A local average in the hard-core lattice gas on the Cairo pentagonal lattice

The infinite Cairo pentagonal lattice has sites A to F in each cell (x,y). The bonds are A–B, A–C, A–E(0,−1), B–C(1,0), B–D, B–F(0,−1), C–E, D–E, D–F, E–F(−1,0) and their translates, where a bare letter means cell 0. Each site holds n = 0 or 1 particles. The Boltzmann weight has a factor (1 − nᵢnⱼ) for each bond and 3^nᵢ for each site. Bound ⟨nᵢ⟩ on site C, averaged over the lattice's symmetries, in any periodic Gibbs state.

Bounds are rounded outwards (lower ones down, upper ones up), and the gaps between them come from the printed numbers.

Averaging over lattice symmetries keeps a state Gibbs. In a Gibbs state any finite set of free sites has Boltzmann probabilities given its boundary (the Dobrushin–Lanford–Ruelle equations), but the boundary's distribution is unknown. So any quantity's average lies between its least and greatest conditional mean, and terms that average to zero by symmetry may be added to it first. The tables give these conditional means, with one boundary state for each distinct row of means, and in each ⟨X⟩ is the wanted average. Boundary states that break an exclusion, or leave the free sites no allowed state, cannot occur and are left out.

Let site 0 = A be free, with the boundary 1 = B, 2 = C, 3 = E(0,−1). Take X = n₀ and Y = n₂. By symmetry ⟨X⟩ = ⟨Y⟩.
boundary | odds 0:1 | X | Y | X − (X − Y) | X − (3/7)(X − Y)
000 | 1:3 | 3/4 | 0 | 0 | 3/7
001 | 1:0 | 0 | 0 | 0 | 0
010 | 1:0 | 0 | 1 | 1.000 | 3/7
X − (X − Y) is least at 000 and 001, so ⟨X⟩ ≥ 0. X − (3/7)(X − Y) is greatest at 000 and 010, so ⟨X⟩ ≤ 3/7.

Let sites 0 = A and 1 = B be free, with the boundary 2 = C, 3 = E(0,−1), 4 = C(1,0), 5 = D, 6 = F(0,−1). Take X = n₀, Y = n₂, V = n₁ and W = n₃. By symmetry ⟨X⟩ = ⟨Y⟩ and ⟨V⟩ = ⟨W⟩.
boundary | odds 00:01:10 | X | Y | V | W | X − (5/13)(X − Y) − (5/13)(V − W) | X − (3/7)(X − Y)
00000 | 1:3:3 | 3/7 | 0 | 3/7 | 0 | 0.099 | 0.245
00001 | 1:0:3 | 3/4 | 0 | 0 | 0 | 0.462 | 3/7
01000 | 1:3:0 | 0 | 0 | 3/4 | 1 | 5/52 | 0
01001 | 1:0:0 | 0 | 0 | 0 | 1 | 0.385 | 0
10000 | 1:3:0 | 0 | 1 | 3/4 | 0 | 5/52 | 3/7
10001 | 1:0:0 | 0 | 1 | 0 | 0 | 0.385 | 3/7
11000 | 1:3:0 | 0 | 1 | 3/4 | 1 | 0.481 | 3/7
11001 | 1:0:0 | 0 | 1 | 0 | 1 | 0.769 | 3/7
X − (5/13)(X − Y) − (5/13)(V − W) is least at 01000 and 10000, so ⟨X⟩ ≥ 5/52. X − (3/7)(X − Y) is greatest at 00001, 10000 and three other rows, so ⟨X⟩ ≤ 3/7.

Let sites 0 = A, 1 = B and 2 = C(1,0) be free, with the boundary 3 = C, 4 = E(0,−1), 5 = D, 6 = F(0,−1), 7 = A(1,0), 8 = E(1,0). Take X = (n₀ + n₂)/2, Y = (n₃ + n₇)/2, V = n₁ and W = (n₄ + n₈)/2. By symmetry ⟨X⟩ = ⟨Y⟩ and ⟨V⟩ = ⟨W⟩.
boundary | odds 000:001:010:100:101 | X | Y | V | W | X − (5/9)(X − Y) − (5/9)(V − W) | X − (3/7)(X − Y)
000000 | 1:3:3:3:9 | 12/19 | 0 | 3/19 | 0 | 0.193 | 0.361
000001 | 1:0:3:3:0 | 3/14 | 0 | 3/7 | 1/2 | 17/126 | 0.122
000010 | 1:0:3:3:0 | 3/14 | 1/2 | 3/7 | 0 | 17/126 | 0.337
000011 | 1:0:3:3:0 | 3/14 | 1/2 | 3/7 | 1/2 | 0.413 | 0.337
000100 | 1:3:0:3:9 | 3/4 | 0 | 0 | 0 | 0.333 | 3/7
000101 | 1:0:0:3:0 | 3/8 | 0 | 0 | 1/2 | 0.444 | 0.214
000110 | 1:0:0:3:0 | 3/8 | 1/2 | 0 | 0 | 0.444 | 3/7
000111 | 1:0:0:3:0 | 3/8 | 1/2 | 0 | 1/2 | 0.722 | 3/7
010001 | 1:0:3:0:0 | 0 | 0 | 3/4 | 1 | 0.139 | 0
010010 | 1:0:3:0:0 | 0 | 1/2 | 3/4 | 1/2 | 0.139 | 0.214
010011 | 1:0:3:0:0 | 0 | 1/2 | 3/4 | 1 | 0.417 | 0.214
010101 | 1:0:0:0:0 | 0 | 0 | 0 | 1 | 0.556 | 0
010110 | 1:0:0:0:0 | 0 | 1/2 | 0 | 1/2 | 0.556 | 0.214
010111 | 1:0:0:0:0 | 0 | 1/2 | 0 | 1 | 0.833 | 0.214
100010 | 1:0:3:0:0 | 0 | 1 | 3/4 | 0 | 0.139 | 3/7
100011 | 1:0:3:0:0 | 0 | 1 | 3/4 | 1/2 | 0.417 | 3/7
100110 | 1:0:0:0:0 | 0 | 1 | 0 | 0 | 0.556 | 3/7
100111 | 1:0:0:0:0 | 0 | 1 | 0 | 1/2 | 0.833 | 3/7
110011 | 1:0:3:0:0 | 0 | 1 | 3/4 | 1 | 0.694 | 3/7
110111 | 1:0:0:0:0 | 0 | 1 | 0 | 1 | 1.111 | 3/7
X − (5/9)(X − Y) − (5/9)(V − W) is least at 000001 and 000010, so ⟨X⟩ ≥ 17/126. X − (3/7)(X − Y) is greatest at 000100, 000110 and seven other rows, so ⟨X⟩ ≤ 3/7.

Using every such identity gives a linear program for the boundary states' probabilities. Each row below adds one set of free sites, which replaces any that it contains. Gaps are relative to |⟨nᵢ⟩|, which is 0.366 at the last row's midpoint.
region added | unknowns | ⟨nᵢ⟩ ≥ | ⟨nᵢ⟩ ≤ | gap | time
each single site | 12 | 0.000 | 0.429 | 117% | 0.02 s
A, C | 13 | 0.000 | 0.429 | 117% | 0.01 s
A, B | 39 | 0.255 | 0.399 | 39% | 0.03 s
A, B, C(1,0) | 43 | 0.287 | 0.394 | 29% | 0.03 s
B(−1,0), A, C | 84 | 0.331 | 0.387 | 15% | 0.06 s
F(−1,−1), B(−1,0), A, C | 100 | 0.352 | 0.377 | 6.8% | 0.07 s
F(0,−1), A, B, A(1,0), C(1,0) | 96 | 0.356 | 0.374 | 4.9% | 0.04 s
D(0,−1), F(0,−1), A, B, A(1,0), C(1,0) | 128 | 0.358 | 0.373 | 4.1% | 0.09 s
F(0,−1), A, B, C, D, A(1,0), C(1,0) | 206 | 0.360 | 0.372 | 3.3% | 0.3 s
D(0,−1), F(0,−1), A, B, C, D, A(1,0), C(1,0) | 192 | 0.360 | 0.372 | 3.3% | 0.4 s

In row 10, the range is [0.000, 0.742] from one region and its own symmetries alone, [0.227, 0.390] with identities between single sites and [0.360, 0.374] with those between pairs. The largest shifts, in total variation, that each neighbour alone can cause in a site's distribution sum to as much as 4×3/4 = 3.00, so Dobrushin's criterion does not apply. With the weight 3^(nᵢ) changed to w^(nᵢ), row 10 gives [0.305, 0.310] at w = 3/2, [0.330, 0.337] at w = 2, [0.390, 0.410] at w = 5 and [0.410, 0.438] at w = 8.